Order of two Bloch levels at Γ in a body-centred orthorhombic lattice with space group Ima2

A particle in the infinite continuum has H = −∇² + V, with

V = −0.5 C₁ + 0.3 C₂ − 0.5 C₃
C₁ = sin x sin y
C₂ = cos y cos z
C₃ = cos 2x cos y sin z

The coordinates are the phases bᵢ·r of the conventional cell's reciprocal basis, so ∇² = ∂x² + 1.5∂y² + 2∂z², with energies in units of ħ²b₁²/2m. Reciprocal vectors G = (h, j, l) have integer entries with h + j + l even, and |G|² = h² + 1.5j² + 2l².

At Bloch vector k = (0, 0, 0), sector A is even under (x, y, z) → (−x, −y, z), and odd under (−x + π, y, z). Sector B is even under (x + π, −y, z), and odd under (−x + π, y, z). Bound their lowest levels, E_A and E_B, and Δ = E_B − E_A.

Bounds are rounded outwards (lower ones down, upper ones up). Percentages, and bounds on Δ for this V, come from the printed numbers.

Term by term V ≥ −(0.5×1 + 0.3×1 + 0.5×1) = −1.3, and subdividing the cell proves V ≥ v = −0.769.

Sector A has symmetrized waves of kinetic energy 2.5, 3, 3, …, of which twelve are needed.

function | kinetic energy t | mean square
f₁ = cos x cos y | 2.5 | 1/4
f₂ = cos x cos z | 3 | 1/4
f₃ = cos x sin z | 3 | 1/4
f₄ = sin 2x sin y cos z | 7.5 | 1/8
f₅ = cos x cos 2y cos z | 9 | 1/8
f₆ = cos x cos 2y sin z | 9 | 1/8
f₇ = sin 2x sin 2y | 10 | 1/4
f₈ = cos x cos y cos 2z | 10.5 | 1/8
f₉ = cos x cos y sin 2z | 10.5 | 1/8
f₁₀ = cos 3x sin z | 11 | 1/4
f₁₁ = cos 3x cos 2y sin z | 17 | 1/8
f₁₂ = cos 3x cos y sin 2z | 18.5 | 1/8

C₁f₁ = (1/4) f₇
C₂f₁ = (1/2) f₂ + (1/2) f₅
C₃f₁ = (1/4) f₃ + (1/4) f₆ + (1/4) f₁₀ + (1/4) f₁₁
Vf₁ = 0.15 f₂ − 0.125 f₃ + 0.15 f₅ − 0.125 f₆ − 0.125 f₇ − 0.125 f₁₀ − 0.125 f₁₁
C₁f₂ = (1/2) f₄
C₂f₂ = (1/2) f₁ + (1/2) f₈
C₃f₂ = (1/4) f₉ + (1/4) f₁₂
Vf₂ = 0.15 f₁ − 0.25 f₄ + 0.15 f₈ − 0.125 f₉ − 0.125 f₁₂

So f₁ has energy θ = 2.5, and squared couplings (after normalization) w₂ = 0.15² = 0.0225, w₃ = 0.125² = 0.015625, w₅ = 0.15²/2 = 0.01125, w₆ = 0.125²/2 = 0.0078125, w₇ = 0.125² = 0.015625, w₁₀ = 0.125² = 0.015625 and w₁₁ = 0.125²/2 = 0.0078125. Orthogonal to f₁ and f₂, H ≥ t + v ≥ 3 − 0.769 = 2.231. So E = 2.176 is a lower bound if the Schur complement of H − E on f₁ and f₂ is nonnegative. Each other function lowers that by at most the product of its couplings over t + v − E, which leaves 1/4 × [[a, b], [b, c]], with
a = 0.324 − 0.015625/0.055 − 0.0190625/6.055 − 0.015625/7.055 − 0.015625/8.055 − 0.0078125/14.055 ≥ 0.032
c = 0.824 − 0.03125/4.555 − 0.0190625/7.555 − 0.0078125/15.555 ≥ 0.8141
b = 0.15
As a > 0 and ac ≥ b², E_A ≥ 2.176. From above, f₁ + u f₂ has energy (2.5 + 0.3 u + 3 u²)/(1 + u²), and u = −0.28 gives E_A ≤ 2.459.

Sector B starts at t = 2.5, 4, 7.5, …, of which nine are needed.

function | t | mean square
g₁ = cos x sin y | 2.5 | 1/4
g₂ = sin 2x | 4 | 1/2
g₃ = sin 2x cos y cos z | 7.5 | 1/8
g₄ = cos x sin 2y sin z | 9 | 1/8
g₅ = cos x sin 2y cos z | 9 | 1/8
g₆ = sin 2x cos 2y | 10 | 1/4
g₇ = cos 3x sin y | 10.5 | 1/4
g₈ = cos 3x sin 2y sin z | 17 | 1/8
g₉ = sin 4x cos y sin z | 19.5 | 1/8

C₁g₁ = (1/4) g₂ − (1/4) g₆
C₂g₁ = (1/2) g₅
C₃g₁ = (1/4) g₄ + (1/4) g₈
Vg₁ = −0.125 g₂ − 0.125 g₄ + 0.15 g₅ + 0.125 g₆ − 0.125 g₈
C₁g₂ = (1/2) g₁ − (1/2) g₇
C₂g₂ = g₃
C₃g₂ = (1/2) g₉
Vg₂ = −0.25 g₁ + 0.3 g₃ + 0.25 g₇ − 0.25 g₉

Here θ = 2.5, and w₂ = 0.125²×2 = 0.03125, w₄ = 0.125²/2 = 0.0078125, w₅ = 0.15²/2 = 0.01125, w₆ = 0.125² = 0.015625 and w₈ = 0.125²/2 = 0.0078125. Keeping g₁ and g₂, with E = 2.4731 below 7.5 − 0.769:
a = 0.0269 − 0.0190625/5.7579 − 0.015625/6.7579 − 0.0078125/13.7579 ≥ 0.0207
c = 3.0538 − 0.045/4.2579 − 0.0625/7.2579 − 0.03125/16.2579 ≥ 3.03269
b = −0.25
As a > 0 and ac ≥ b², E_B ≥ 2.4731. From above, g₁ + u g₂ has energy (2.5 − 0.5 u + 8 u²)/(1 + 2 u²), and u = 0.082 gives E_B ≤ 2.4795.

So far 0.0141 ≤ Δ ≤ 0.3035, which already puts A lower. Now let P project on a sector's n functions of least kinetic energy, listed above or not. Ritz's upper bound ignores the rest. Schur's lower bound keeps the couplings to them, but lowers V to −0.769 among them. Aronszajn's lowers W = V + 0.769 ≥ 0 to WP(PWP)⁻¹PW, and also bounds the second level, which Temple's inequality needs.

sector | n | Ritz (upper) | Schur | Aronszajn | Temple | (upper − best lower)/splitting | time
A | 1 | 2.50 | 2.12 | 2.16 | no bound | 699% | 4 ms
A | 3 | 2.4328 | 2.4243 | 2.4244 | 2.3267 | 17% | 4 ms
A | 7 | 2.4296 | 2.4247 | 2.4248 | 2.3601 | 9.9% | 4 ms
A | 16 | 2.425290 | 2.425221 | 2.425221 | 2.423426 | 0.14% | 5 ms
A | 41 | 2.42522499 | 2.42522459 | 2.42522459 | 2.42520515 | 0.00082% | 8 ms
B | 1 | 2.500 | 2.453 | 2.456 | 2.408 | 90% | 4 ms
B | 4 | 2.4794 | 2.4732 | 2.4732 | 2.4515 | 13% | 4 ms
B | 10 | 2.47440 | 2.47382 | 2.47382 | 2.46924 | 1.2% | 4 ms
B | 24 | 2.4738560 | 2.4738548 | 2.4738548 | 2.4738405 | 0.0025% | 5 ms
B | 54 | 2.47385493 | 2.47385491 | 2.47385491 | 2.47385463 | 4.1×10⁻⁵% | 9 ms

Hence 0.04862992 ≤ Δ ≤ 0.04863034, and A is lower. Among all the levels at this k (uncertified), E_A is band 3 and E_B is band 4.

First-order perturbation theory gives Δ = 0, missing the splitting. Second order gives 2.5 − 0.038125/0.5 − 0.0190625/6.5 − 0.015625/7.5 − 0.015625/8.5 − 0.0078125/14.5 ≈ 2.41636 for A, which is provably too low, by about 18% of |Δ|. For B it gives 2.5 − 0.03125/1.5 − 0.0190625/6.5 − 0.015625/7.5 − 0.0078125/14.5 ≈ 2.47361, which is provably too low, by about 0.50% of |Δ|.

By Hellmann–Feynman, ⟨C⟩ is a level's slope in that term's amplitude. Every term has mean 0 in f₁ and g₁. The means in the converged states are uncertified, and the last column is proved.

term | mean in state A | in state B | Δ without the term
C₁ | 0.01 | 0.09 | [0.0688, 0.0689]
C₂ | −0.25 | −0.01 | [0.0109, 0.0110]
C₃ | 0.11 | 0.01 | [0.0211, 0.0212]